Ising model on the double hcp lattice, with J₁, J₁′, J₁″, Y and h

The infinite double hcp lattice has sites (0,0,0), (0,0,2) of type A and (0,1,−1), (1,0,1) of type B, repeated with periods (1,1,0), (−1,2,0) and (0,0,4), with metric R² = x² + xy + y² + 2z². Each site has a spin σ = ±1, and H = Σ J σᵢσⱼ + Σ Y σᵢσⱼσₖσₗ − Σ h σᵢ, counting each pair once, with couplings labelled by symmetry class. Y acts on every image of the regular tetrahedron (2,−1,0), (0,0,0), (1,1,0), (1,0,1) (1 per site).

class | R² | example | pairs per site
1 | 3 | (0,0,0) to (1,0,1), A–B | 3
1′ | 3 | (0,0,0) to (1,1,0), A–A | 3/2
1″ | 3 | (1,0,1) to (0,2,1), B–B | 3/2

Bound the ground-state energy per site, E₀, for (J₁, J₁′, J₁″, Y, h) = (4, 1, 4, 1, 4), (6, 6, 4, −1, 20) and (6, 4, 5, −2, 35).

With spatial averages M = ⟨σ⟩, C = ⟨σᵢσⱼ⟩ and U = ⟨σᵢσⱼσₖσₗ⟩, the energy per site is E = 3J₁C₁ + (3/2)J₁′C₁′ + (3/2)J₁″C₁″ + YU − (1/2)hM_A − (1/2)hM_B. An inequality that holds in every state of a small cluster can be averaged over all the cluster's symmetry images. That makes it a linear constraint on these moments in any configuration, periodic or not. Below, a, b, c, … are the values on a cluster's sites, in order, and brackets give the classes of their pairs. Each step adds a constraint that the last optimum violates, and minimizes E again. The steps were picked from a wider search, with the final certificate known.

For (4, 1, 4, 1, 4), E = −2M_A − 2M_B + 12C₁ + (3/2)C₁′ + 6C₁″ + U. Term by term, E ≥ −49/2 at the moments (M_A, M_B, C₁, C₁′, C₁″, U) = (1, 1, −1, −1, −1, −1).
On the pair a (0,0,0), b (1,0,1) [types AB; in class 1], L₁ = ⟨(1−a)(1−b)⟩ = 1 − M_A − M_B + C₁ ≥ 0. It was −2 at the last optimum; now linear programming gives E ≥ −41/2 at (1, −1, −1, −1, −1, −1).
On (0,0,0), (1,1,0) [types AA; in class 1′], L₂ = ⟨(1−a)(1−b)⟩ = 1 − 2M_A + C₁′ ≥ 0. It was −2, but (0, 0, −1, −1, −1, −1) still reaches −41/2.
On the equilateral triangle a (0,0,0), b (0,−1,1), c (1,0,1) [types ABB; ab, ac in class 1; bc in 1″], ⟨(a+b+c)²⟩ = 3 + 4C₁ + 2C₁″ ≥ 1, as the sum is odd, so L₃ = 1 + 2C₁ + C₁″ ≥ 0. It was −2; now E ≥ −21/2 at (0, 1, 0, −1, −1, −1).
On (1,0,1), (0,2,1) [types BB; in class 1″], L₄ = ⟨(1−a)(1−b)⟩ = 1 − 2M_B + C₁″ ≥ 0. It was −2; now E ≥ −19/2 at (0, 1/2, −1/2, −1, 0, −1).
On (2,−1,0), (0,0,0), (1,1,0) [types AAA; all pairs in class 1′], (a+b+c)² ≥ 1 gives L₅ = 1 + 3C₁′ ≥ 0. It was −2; now E ≥ −53/6 at (1/3, 1/3, −1/3, −1/3, −1/3, −1).
On the regular tetrahedron a (2,−1,0), b (0,0,0), c (1,1,0), d (1,0,1) [types AAAB; ad, bd, cd in 1; ab, ac, bc in 1′], ⟨(a+b+c+d−1)²⟩ = 5 − 6M_A − 2M_B + 6C₁ + 6C₁′ ≥ 1, so L₆ = 2 − 3M_A − M_B + 3C₁ + 3C₁′ ≥ 0. It was −4/3; now E ≥ −83/10 at (3/5, 1/5, −1/5, 1/5, −3/5, −1).
On the regular tetrahedron a (0,0,0), b (0,−1,1), c (1,0,1), d (−1,1,1) [types ABBB; ab, ac, ad in 1; bc, bd, cd in 1″], ⟨(a+b+c+d−1)²⟩ = 5 − 2M_A − 6M_B + 6C₁ + 6C₁″ ≥ 1, so L₇ = 2 − M_A − 3M_B + 3C₁ + 3C₁″ ≥ 0. It was −8/5; now E ≥ −15/2 at (5/7, −1/7, −3/7, 3/7, −1/7, −1).
The certificate is E + 15/2 = (9/2)L₃ + (1/2)L₆ + (1/2)L₇ + (1 + U), in which no term is negative. From above, a search of periodic cells suggests σ = −1 only where 4x − y ≡ 0, 2, 7, 8, 10, 11, 13, 14, 19 mod 21 (28-site cell). Per cell 60 of 84, 12 of 42 and 24 of 42 pairs are antiparallel, which matches the optimum, so E₀ = −15/2.
Relative to the ordering energy (a uniformly random configuration’s energy minus this one’s), 15/2, the gap went 227%, 173%, 173%, 40%, 27%, 18%, 11%, 0, and dropping one constraint reopens it to 107% (L₃), 12% (L₆) or 11% (L₇). For general couplings the multipliers are (30J₁ − 36J₁′ − 30J₁″ + 9h)/28 on L₁, (18J₁″ + 3h − 18J₁ − 12J₁′)/28 on L₂, (18J₁ − 9J₁′ + 3J₁″ − 3h)/14 on L₃, (6J₁ + 18J₁′ − 6J₁″ − h)/28 on L₆, (3J₁′ + 6J₁″ + h − 6J₁)/14 on L₇ and Y on (1 + U). Varying h alone, the proof holds for 4 ≤ h ≤ 18.

For (6, 6, 4, −1, 20), E = −10M_A − 10M_B + 18C₁ + 9C₁′ + 6C₁″ − U. With L₁ to L₇, E ≥ −16 at (−1, 1, −1, −1/3, 1, 1).
On (0,0,0), (1,1,0), (1,0,1) [types AAB; ac, bc in 1; ab in 1′], (a+b+c)² ≥ 1 gives L₈ = 1 + 2C₁ + C₁′ ≥ 0. It was −4/3; now E ≥ −92/7 at (−1/7, 5/7, −3/7, −1/7, 3/7, 1).
On the regular tetrahedron a (2,−1,0), b (0,0,0), c (1,1,0), d (1,0,1) [types AAAB], add these lines, whose means follow the arrows:
  ad + bd + cd → 3C₁
  −(ab + ac + bc) → −3C₁′
  −3abcd → −3U
Over 2⁴ states the least sum is −3, so L₉ = 1 + C₁ − C₁′ − U ≥ 0. It was −2/7; now E ≥ −90/7 at (−1/7, 5/7, −3/7, −1/7, 3/7, 5/7).
On a (0,1,−1), b (0,0,0), c (1,1,0), d (−1,2,0), e (1,0,1), f (0,2,1) [types BAAABB], add:
  −2(b + c + d) → −6M_A
  −2(a + e + f) → −6M_B
  2(be + ce + cf + df) + ab + ac + ad → 11C₁
  bc + cd − bd → C₁′
  2ef → 2C₁″
  −abcd → −U
Over 2⁶ states the least sum is −7, so L₁₀ = 7 − 6M_A − 6M_B + 11C₁ + C₁′ + 2C₁″ − U ≥ 0. It was −8/7; now E ≥ −64/5 at (−1/5, 3/5, −1/3, −1/3, 1/5, 1).
The certificate is E + 64/5 = (11/10)L₄ + (27/10)L₆ + (8/5)L₇ + (9/5)L₈ + (19/20)L₉ + (1/20)L₁₀. Take σ = −1 only where 2x + 2y + 5z ≡ 0, 1, 2, 6 mod 10 (20-site cell). Per cell 40 of 60, 20 of 30 and 12 of 30 pairs are antiparallel, which matches the optimum, so E₀ = −64/5.
Relative to the ordering energy, 64/5, the gap went 25%, 2.7%, 0.45%, 0, and dropping one constraint reopens it to 11% (L₆), 11% (L₇), 2.4% (L₈) or 0.45% (L₁₀). Dropping just L₄ or L₉ costs nothing. The simpler choice of σ = −1 only where x + y ≡ 0 mod 2 (8-site cell) has moments (0, 0, −1/3, −1/3, −1/3, 1), so the certificate's nonzero terms are L₄ = 2/3 and L₁₀ = 4/3, and it lies (11/10)·(2/3) + (1/20)·(4/3) = 4/5 above the lower bound.

For (6, 4, 5, −2, 35), E = −(35/2)M_A − (35/2)M_B + 18C₁ + 6C₁′ + (15/2)C₁″ − 2U. With L₁ to L₁₀, E ≥ −39/2 at (1/2, 1/2, 0, 0, 0, 1).
On the sites of L₉, add:
  −2(a + b + c) → −6M_A
  −2d → −2M_B
  ad + bd + cd → 3C₁
  ab + ac + bc → 3C₁′
  −abcd → −U
Over 2⁴ states the least sum is −3, so L₁₁ = 3 − 6M_A − 2M_B + 3C₁ + 3C₁′ − U ≥ 0. It was −2; now E ≥ −359/22 at (1/11, 7/11, −3/11, −1/11, 3/11, 1/11).
On a (0,1,−1), b (0,0,0), c (1,1,0), d (−1,2,0), e (1,0,1), f (−1,1,1), g (0,2,1) [types BAAABBB], add:
  −2(b + c + d) → −6M_A
  −2(a + e + f + g) → −8M_B
  ab + ac + ad + be + bf + ce + cg + df + dg → 9C₁
  ef + eg + fg → 3C₁″
  −abcd → −U
Over 2⁷ states the least sum is −7, so L₁₂ = 7 − 6M_A − 8M_B + 9C₁ + 3C₁″ − U ≥ 0. It was −4/11; now E ≥ −161/10 at (1/5, 3/5, −1/5, −1/15, 1/5, −1/5).
The certificate is E + 161/10 = (9/4)L₁ + (27/20)L₄ + (3/5)L₆ + (29/20)L₇ + (7/5)L₁₁ + (3/5)L₁₂. Take σ = −1 only where 2x + 2y + 5z ≡ 0, 1, 2 mod 10 (20-site cell). Per cell 36 of 60, 16 of 30 and 12 of 30 pairs are antiparallel, which matches the optimum, so E₀ = −161/10.
Relative to the ordering energy, 161/10, the gap went 21%, 1.4%, 0, and dropping one constraint reopens it to 2.5% (L₁), 5.6% (L₄), 2.5% (L₆), 11% (L₇), 12% (L₁₁) or 1.4% (L₁₂). As C₁′ = −1/15 − L₁ + (2/5)L₄ + (2/5)L₆ − (1/5)L₇ − (1/15)L₁₁ + (1/15)L₁₂, any configuration within ε of E₀ has −1/15 − (4/9)ε ≤ C₁′ ≤ −1/15 + (2/3)ε.

The searches whose results were kept took 1 s.